How densely can bosons fill a Landau level with some angular momenta forbidden?

Spinless bosons occupy one Landau level of the infinite plane, with magnetic length 1, and m is a pair's relative angular momentum. We bound the greatest filling ν, in particles per flux quantum, at which (a) no pair has m = 0 or 8; (b) no pair has m = 0, 6 or 8.

Ceilings on ν are rounded up, and ratios come from the printed numbers.

The guiding centres Rⱼ have a structure factor s = ⟨|Σⱼ exp(ik·Rⱼ)|²⟩/N ≥ 0, averaged over angles and without the mean density's peak. Write x = k² and [f] = ∫s f exp(−x/2) dx. A particle has on average aₘ = 2ν − 2(−1)ᵐ + [Lₘ] ≥ 0 partners of relative angular momentum m, with Laguerre's Lₘ(x). The statistics make aₘ = 0 for odd m. A nonnegative function has a nonnegative moment, and adding amplitudes until only ν is left caps ν. Interval arithmetic proves each inequality for all x ≥ 0.

(a) a₀ = a₈ = 0. Laughlin's Π(zᵢ − zⱼ)¹⁰ reaches ν = 1/10.
W = 0.866L₀ + 0.201L₁ − 0.037L₃ − 0.024L₄ − 0.01L₅ + 0.002L₇ + 0.003L₈ = 1.001 + 0.018x − 0.229x²/2 − 0.005x³/6 + 0.206x⁴/24 − 0.2x⁵/120 + 0.098x⁶/720 − 0.026x⁷/5040 + 0.003x⁸/40320 ≥ 0

x | 0.5 | 1 | 2 | 4 | 5.9 | 10.7 | 15 | 21.8
W | 0.982 | 0.911 | 0.664 | 0.156 | 0.002 | 0.027 | 1.267 | 4.824

So 0 ≤ [W] + 0.024a₄ = 1.378 − 2.002ν, and ν ≤ 0.6884.

(b) a₀ = a₆ = a₈ = 0. Laughlin's Π(zᵢ − zⱼ)¹⁰ reaches ν = 1/10.
W = 0.794L₀ + 0.164L₁ − 0.024L₃ + 0.014L₅ + 0.023L₆ + 0.016L₇ + 0.012L₈ = 0.999 − 0.508x + 1.085x²/2 − 1.808x³/6 + 1.815x⁴/24 − 1.16x⁵/120 + 0.471x⁶/720 − 0.112x⁷/5040 + 0.012x⁸/40320 ≥ 0

x | 0.5 | 1 | 2 | 5.3 | 7 | 11.2 | 15 | 20.9
W | 0.847 | 0.799 | 0.682 | 0.004 | 0.153 | 0.022 | 3.589 | 4.678

So 0 ≤ [W] = 1.318 − 1.998ν, and ν ≤ 0.6597.

Optimized ceilings on ν follow, first from the pair constraints up to a given m, and last with one group of them left out.

Constraints | (a) | (b) | Time
m ≤ 8 | 0.6860 | 0.6567 | 0.02 s
m ≤ 11 | 0.6792 | 0.6265 | 0.03 s
m ≤ 15 | 0.6763 | 0.6128 | 0.03 s
m ≤ 19 | 0.6760 | 0.6111 | 0.06 s
m ≤ 19 without the statistics' zeros | 1.0001 | 1.0001 | –
m ≤ 19 without aₘ ≥ 0 | 0.7122 | 0.6257 | –

So the greatest filling lies (a) between 1/10 and 0.6760, a ratio of 6.76; (b) between 1/10 and 0.6111, a ratio of 6.11. With pair constraints alone, the relaxations' optima begin with these uncertified amplitudes, where 0 means under 0.0005:

m | 0 | 2 | 4 | 6 | 8 | 10
(a) aₘ | 0 | 5.18 | 0 | 4.58 | 0 | 8.21
(b) aₘ | 0 | 3.59 | 3.48 | 0 | 0 | 10.20